Building Bazley's bound for ¹Ag, ³B₂u and ³B₃u in He₂H₂⁴⁺ (60° rhombus, R = 0.8 bohr)

Two electrons move in the continuum around fixed nuclei: H(1), He(1), H(2) and He(2) go round a rhombus of side R, whose angle at H(1) is 60°, where R = 0.8. In atomic units Ĥ = h₁ + h₂ + 1/r₁₂, with h = −∇²/2 − 1/r_H(1) − 2/r_He(1) − 1/r_H(2) − 2/r_He(2). Energies omit the nuclear repulsion, 4·2/0.8 + 4/0.8 + 1/1.386 ≈ 15.722. The point group is D2h, with H(1) at (0.69, 0, 0), He(1) at (0, 0.40, 0), H(2) at (−0.69, 0, 0) and He(2) at (0, −0.40, 0). In each of the sectors ¹Ag (totally symmetric), ³B₂u (transforming like y) and ³B₃u (transforming like x), the levels are E₀ ≤ E₁ ≤ …, with each multiplet counted once. Which configurations carry the lower bound on E₀?

Bounds are rounded outwards (lower ones down, upper ones up). Gaps and percentages come from the printed numbers.

The states of h below −0.84 are counted by the eigenvalues above 1 of its Birman–Schwinger kernel. Expanding that in 2024 Sturmians, with a bound on the rest, shows that eigenvalue number 31 is at most 0.95, so there are only 30: 8×ag + 5×b₂u + 5×b₃u + 5×b₁u + 2×b₁g + 2×b₂g + 2×b₃g + au. Gaussian orbitals |i⟩ approximate those, and 3×ag + b₁g + b₂g + b₃g + b₁u + b₂u more, marked °, allow for correlation. Bounds on their residuals prove h ≥ Σ eᵢ|i⟩⟨i| − 0.84(1 − P), where P projects on all 38. These are the main ones used below, with their radius about the centre of charge, their mean inverse distance from each kind of centre (which shows where they sit) and their e:

orbital | √⟨r²⟩ | ⟨1/r_H(1)⟩ | ⟨1/r_He(1)⟩ | e
1ag | 0.646 | 1.36 | 1.97 | −7.494
1b₂u | 0.937 | 1.02 | 1.65 | −4.503
1b₃u | 1.06 | 1.39 | 1.09 | −4.143
2ag | 1.7 | 0.76 | 0.85 | −2.867
3ag | 1.7 | 0.82 | 0.75 | −2.189
2b₂u | 2.3 | 0.53 | 0.68 | −1.974
2b₃u | 2.5 | 0.59 | 0.54 | −1.848
5ag | 3.2 | 0.42 | 0.45 | −1.468
3b₃u | 3.1 | 0.40 | 0.39 | −1.151
3b₂u | 3.1 | 0.39 | 0.39 | −1.149
4b₂u | 4.1 | 0.32 | 0.38 | −1.110
5b₃u | 4.4 | 0.34 | 0.32 | −1.054
8ag | 5.3 | 0.26 | 0.28 | −0.889
6b₂u° | 1.8 | 0.94 | 2.00 | −0.150
11ag° | 2.3 | 0.95 | 1.41 | 0.064

Without repulsion a configuration has its bare energy, the sum of its e. A state with an electron outside P is only known to lie above −7.494 − 0.84 = −8.334, a ceiling on every bound from these orbitals. Bazley's projection restores part of the repulsion: by Cauchy–Schwarz, 1/r₁₂ is at least the operator that is (Q r₁₂ Q)⁻¹ on a set Q of configurations and 0 elsewhere, so that replacement lowers every level. A bound is set either by an eigenvalue of the matrix inside Q or by something left outside. Q starts from the lowest configuration. Each later step adds the lowest one outside if that holds the bound down, and otherwise the one that gains most at that step. The first few give a certificate: with their bare energies D on a diagonal and a rounded matrix M ≥ Q r₁₂ Q, completing squares in D + M⁻¹ − x leaves as many negative ones as there are eigenvalues below x. That is done with the exact M⁻¹ and shown rounded, without terms under 0.0005, and rounding M and x can leave it a little below the table's row for the same configurations. The conclusions use each table's last row, and not these short certificates.

¹Ag has 11·12/2 (ag⊗ag) + 6·7/2 (b₂u⊗b₂u) + 5·6/2 (b₃u⊗b₃u) + 6·7/2 (b₁u⊗b₁u) + 3·4/2 (b₁g⊗b₁g) + 3·4/2 (b₂g⊗b₂g) + 3·4/2 (b₃g⊗b₃g) + 1·2/2 (au⊗au) = 142 configurations. From above, 128 correlated Gaussians give −13.5150, which leaves 1.4730 to recover from bare (1ag)².

added to Q | its bare energy | bound set by | E₀ ≥ | recovered
(1ag)² | −7.494 − 7.494 = −14.988 | Q's matrix | −13.788 | 81.5%
1ag 2ag | −7.494 − 2.867 = −10.361 | Q's matrix | −13.749 | 84.1%
(1b₂u)² | −4.503 − 4.503 = −9.006 | Q's matrix | −13.725 | 85.7%
1ag 11ag° | −7.494 + 0.064 = −7.430 | Q's matrix | −13.710 | 86.8%
1ag 5ag | −7.494 − 1.468 = −8.962 | Q's matrix | −13.695 | 87.8%
1ag 8ag | −7.494 − 0.889 = −8.383 | Q's matrix | −13.679 | 88.9%
(1b₃u)² | −4.143 − 4.143 = −8.286 | Q's matrix | −13.671 | 89.4%
all 142 |  | Q's matrix | −13.602 | 94.1%

For the first three, with x = −13.727:

rows of M | rows of M⁻¹, to four decimals | diagonal of D + M⁻¹ − x
0.834  −0.225  −0.158 | 1.2732  0.1662  0.1550 | 0.0122
−0.225  1.633  0.097 | 0.1662  0.6370  −0.0298 | 4.0030
−0.158  0.097  1.194 | 0.1550  −0.0298  0.8604 | 5.5814

The quadratic form is about 5.581(v₃ + 0.028v₁ − 0.005v₂)² + 4.003(v₂ + 0.042v₁)² + 0.0010v₁². Outside Q nothing is below 1ag 3ag at −9.683, so E₀ ≥ −13.727, against the table's −13.725.

³B₂u has 11·6 (ag⊗b₂u) + 5·3 (b₃u⊗b₁g) + 6·3 (b₁u⊗b₃g) + 3·1 (b₂g⊗au) = 102 configurations. From above, 128 correlated Gaussians give −11.0565, which leaves 0.9405 to recover from bare 1ag 1b₂u.

added to Q | its bare energy | bound set by | E₀ ≥ | recovered
1ag 1b₂u | −7.494 − 4.503 = −11.997 | Q's matrix | −11.163 | 88.7%
1b₂u 2ag | −4.503 − 2.867 = −7.370 | Q's matrix | −11.149 | 90.2%
1ag 2b₂u | −7.494 − 1.974 = −9.468 | Q's matrix | −11.138 | 91.3%
1ag 6b₂u° | −7.494 − 0.150 = −7.644 | Q's matrix | −11.130 | 92.2%
1ag 4b₂u | −7.494 − 1.110 = −8.604 | Q's matrix | −11.123 | 92.9%
1b₂u 11ag° | −4.503 + 0.064 = −4.439 | Q's matrix | −11.119 | 93.4%
1b₂u 5ag | −4.503 − 1.468 = −5.971 | Q's matrix | −11.115 | 93.8%
all 102 |  | Q's matrix | −11.076 | 97.9%

For the first three, with x = −11.139:

rows of M | rows of M⁻¹, to four decimals | diagonal of D + M⁻¹ − x
1.199  −0.202  −0.221 | 0.8639  0.0897  0.0802 | 0.0059
−0.202  1.820  0.141 | 0.0897  0.5615  −0.0267 | 4.3305
−0.221  0.141  2.224 | 0.0802  −0.0267  0.4593 | 2.1303

The quadratic form is about 4.330(v₂ + 0.021v₁ − 0.006v₃)² + 2.130(v₃ + 0.038v₁)² + 0.0010v₁². Outside Q nothing is below 1ag 3b₂u at −8.643, so E₀ ≥ −11.139, against the table's −11.138.

³B₃u has 11·5 (ag⊗b₃u) + 6·3 (b₂u⊗b₁g) + 6·3 (b₁u⊗b₂g) + 3·1 (b₃g⊗au) = 94 configurations. From above, 128 correlated Gaussians give −10.7505, which leaves 0.8865 to recover from bare 1ag 1b₃u.

added to Q | its bare energy | bound set by | E₀ ≥ | recovered
1ag 1b₃u | −7.494 − 4.143 = −11.637 | Q's matrix | −10.850 | 88.8%
1b₃u 2ag | −4.143 − 2.867 = −7.010 | Q's matrix | −10.832 | 90.8%
1ag 2b₃u | −7.494 − 1.848 = −9.342 | Q's matrix | −10.821 | 92.0%
1b₃u 5ag | −4.143 − 1.468 = −5.611 | Q's matrix | −10.818 | 92.4%
1b₃u 11ag° | −4.143 + 0.064 = −4.079 | Q's matrix | −10.814 | 92.8%
1ag 5b₃u | −7.494 − 1.054 = −8.548 | Q's matrix | −10.811 | 93.2%
1b₃u 8ag | −4.143 − 0.889 = −5.032 | Q's matrix | −10.808 | 93.5%
all 94 |  | Q's matrix | −10.787 | 95.9%

For the first three, with x = −10.822:

rows of M | rows of M⁻¹, to four decimals | diagonal of D + M⁻¹ − x
1.271  −0.251  −0.244 | 0.8213  0.0983  0.0787 | 0.0063
−0.251  2.001  0.120 | 0.0983  0.5130  −0.0157 | 4.3250
−0.244  0.120  2.396 | 0.0787  −0.0157  0.4262 | 1.9062

The quadratic form is about 4.325(v₂ + 0.023v₁ − 0.004v₃)² + 1.906(v₃ + 0.041v₁)² + 0.0008v₁². Outside Q nothing is below 1ag 3b₃u at −8.645, so E₀ ≥ −10.822, against the table's −10.821.

Taking out of the full Q every configuration with an orbital of one symmetry lowers the bounds by:

orbitals | ¹Ag | ³B₂u | ³B₃u
ag | 1.386 (to bare (1ag)²) | 0.921 (to bare 1ag 1b₂u) | 0.850 (to bare 1ag 1b₃u)
b₂u | 0.051 | 0.921 (to bare 1ag 1b₂u) | 0.009
b₃u | 0.018 | 0.004 | 0.850 (to bare 1ag 1b₃u)
b₁u | 0.020 | 0.004 | 0.004
b₁g | 0.002 | 0.004 | 0.009
b₃g | 0.002 | 0.004 | under 0.001
b₂g | 0.001 | under 0.001 | 0.004
au | under 0.001 | under 0.001 | under 0.001

The full bounds took 31 s. In the vector that attains each (uncertified), the slack comes from the projected repulsion and from replacing h by e. Those two parts reach from the unrounded bound up to that vector's own true energy, and so need not add up to the gap to the Gaussians' upper bound. That gap is also given relative to the ionization energy (the ion's ground energy, from a separate trial function, less this level's upper bound: −7.493 + 13.515 = 6.022 for ¹Ag, −7.493 + 11.056 = 3.563 for ³B₂u, −7.493 + 10.750 = 3.257 for ³B₃u).

sector | leading weights | true − projected repulsion | ⟨h₁ + h₂⟩ − bare | gap
¹Ag | (1ag)² 0.991, 1ag 2ag 0.0041, (1b₂u)² 0.0015 | 1.4321 − 1.3372 = 0.0949 | 0.0041 | 0.0870 (1.4%)
³B₂u | 1ag 1b₂u 0.994, 1ag 2b₂u 0.0031, 1b₂u 2ag 0.00080 | 0.9157 − 0.8996 = 0.0161 | 0.0047 | 0.0195 (0.55%)
³B₃u | 1ag 1b₃u 0.995, 1ag 2b₃u 0.0025, 1b₃u 2ag 0.00083 | 0.8763 − 0.8366 = 0.0397 | 0.0024 | 0.0365 (1.1%)